Zero-range trimers of one atom each of ¹⁷⁴Yb, ¹³³Cs and ⁵³Cr

One atom each of ¹⁷⁴Yb, ¹³³Cs and ⁵³Cr are at rest in the continuum, with orbital angular momentum L = 0. Units are such that ħ²/2m = 53/174, 53/133 and 1. The ¹⁷⁴Yb–⁵³Cr and ¹³³Cs–⁵³Cr pairs alone have zero-range s-wave forces, which act only while the third particle's wave number q is below Λ = 1. The scattering length is a₁ = −30, −200, −3000, ∞, 5000, 300 or 20 for the first, with a₂ = ∞. Enclose the trimers' energies E = −B.

Bounds and ranges are rounded outwards (lower ends down, upper ends up), with λ and each entry of Schur's maximum rounded up. Percentage excesses and successive ratios come from the printed bounds.

Counting levels. Below the dimer threshold, the number of levels under −B equals the number of eigenvalues above 1 of the Skorniakov–Ter-Martirosian kernel K(q, q′) on 0 < q < Λ (Birman–Schwinger). With k = ħ²/2m, a pair ij and its spectator l have kinetic energy κp² + νq², where κ = kᵢ + kⱼ and ν = kₗ + kᵢkⱼ/κ, and d(q) is the pair's inverse scattering amplitude. Passing a particle k from a pair κ to a pair κ′ contributes w/(π sin φ) times the Legendre function Q₀(z) = artanh(1/z), where sin φ = k/√(κκ′) and w counts the exchanges:
¹⁷⁴Yb–⁵³Cr has κ = 227/174 and ν ≈ 0.6320, so d₁(q) = √(0.4844q² + 0.7665B) − 1/a₁;
¹³³Cs–⁵³Cr has κ = 186/133 and ν ≈ 0.5895, so d₂(q) = √(0.4216q² + (133/186)B) − 1/a₂;
w = 1 and sin φ ≈ 0.7403 give K₁₂ ≈ 0.4300 Q₀[((186/133)q² + (227/174)q′² + B)/(2qq′)]/√(d₁(q) d₂(q′)).
K is symmetric, and its other blocks vanish. These decimals are rounded, and everything is calculated from the unrounded κ, ν and sin φ.

Scale invariance. At B = 1/a = 0 and without the cut-off, each block multiplies q^(is − 1/2) by 2w sinh(φs)/[s sin 2φ cosh(πs/2)], with q measured in units of √κ. At s = 0 these form the matrix [0, 1.6749; 1.6749, 0], whose top eigenvalue is at most λ = 1.675. It falls to 1 at s₀ ∈ [0.75404, 0.75405], so when every a is infinite there is an Efimov tower, with energy ratios tending to exp(2π/s₀) ≈ 4.16×10³. Since Q₀ is positive and falls as B grows, Schur's test rules out levels below −B if d(q) ≥ λq√(ν/κ) for all q < Λ. Take a₁ = −200. The worst q is Λ, so B ≤ max of κ(λΛ√(ν/κ) + 1/a)² − νΛ², that is of 1.13 and 1.07.

Sharper tests. A trace of K² or K⁴ below 1 also excludes levels. For two-sided bounds, K is interpolated at n Gauss points on each of about 8 panels (more at shallower depths). Analyticity bounds the error in the Hilbert–Schmidt norm by a δ ∝ 3⁻ⁿ, and no eigenvalue moves by more. For the lowest level:
test | B ≥ | B ≤ | its excess over the best lower bound | time
Schur's test | – | 1.13 | 38109% | <0.01 s
tr K² < 1 | – | 0.0332 | 1023% | 0.06 s
tr K⁴ < 1 | – | 0.0120 | 306% | 0.08 s
n = 7, δ ≈ 0.23 | – | 0.0303 | 925% | 0.2 s
n = 10, δ ≈ 0.0085 | 0.0026 | 0.0034 | 15% | 0.1 s
n = 14, δ ≈ 0.00010 | 0.002953 | 0.002962 | 0.16% | 0.2 s
n = 19, δ ≈ 4.3×10⁻⁷ | 0.00295741 | 0.00295747 | 0.0020% | 0.2 s
At that level K's largest eigenvalues in size are about 1.000, −1.000, −0.370, 0.370 and −0.135; all but the 1 are slack in the traces. As the depth below threshold shrinks, the three highest eigenvalues rise (uncertified; the trace runs over all, unrounded):
depth | first | second | third | tr K²
0.3 | 0.2990 | 0.0263 | 0.00293 | 0.1802
0.03 | 0.7046 | 0.1626 | 0.0410 | 1.049
0.003 | 0.9986 | 0.3687 | 0.1347 | 2.309
0.0003 | 1.171 | 0.5638 | 0.2562 | 3.547
3×10⁻⁵ | 1.258 | 0.7066 | 0.3713 | 4.553
3×10⁻⁷ | 1.301 | 0.8149 | 0.4967 | 5.522
3×10⁻⁹ | 1.303 | 0.8240 | 0.5161 | 5.702

The spectrum, with n = 19 (14 for the last column) and up to five levels. Depths are measured from the threshold.
a₁ | threshold B | depths of the levels | any other is shallower than
−30 | 0 | [0.0009125, 0.0009126] | 6×10⁻¹⁰
−200 | 0 | [0.002957, 0.002958] | 6×10⁻¹⁰
−3000 | 0 | [0.003397, 0.003398]; [3.838×10⁻⁷, 3.839×10⁻⁷] | 6×10⁻¹⁰
∞ | 0 | [0.0034298, 0.0034300]; [8.2269×10⁻⁷, 8.2276×10⁻⁷] | 6×10⁻¹⁰
5000 | 5.218×10⁻⁸ | [0.003449, 0.003450]; [1.109×10⁻⁶, 1.110×10⁻⁶] | 6×10⁻¹⁰
300 | 1.450×10⁻⁵ | [0.003749, 0.003750]; [1.150×10⁻⁶, 1.151×10⁻⁶] | 1×10⁻⁹
20 | 0.003261 | [0.006846, 0.006847] | 3×10⁻⁷
At a = ∞ successive ratios lie in [4168, 4170], against the limit of about 4.16×10³.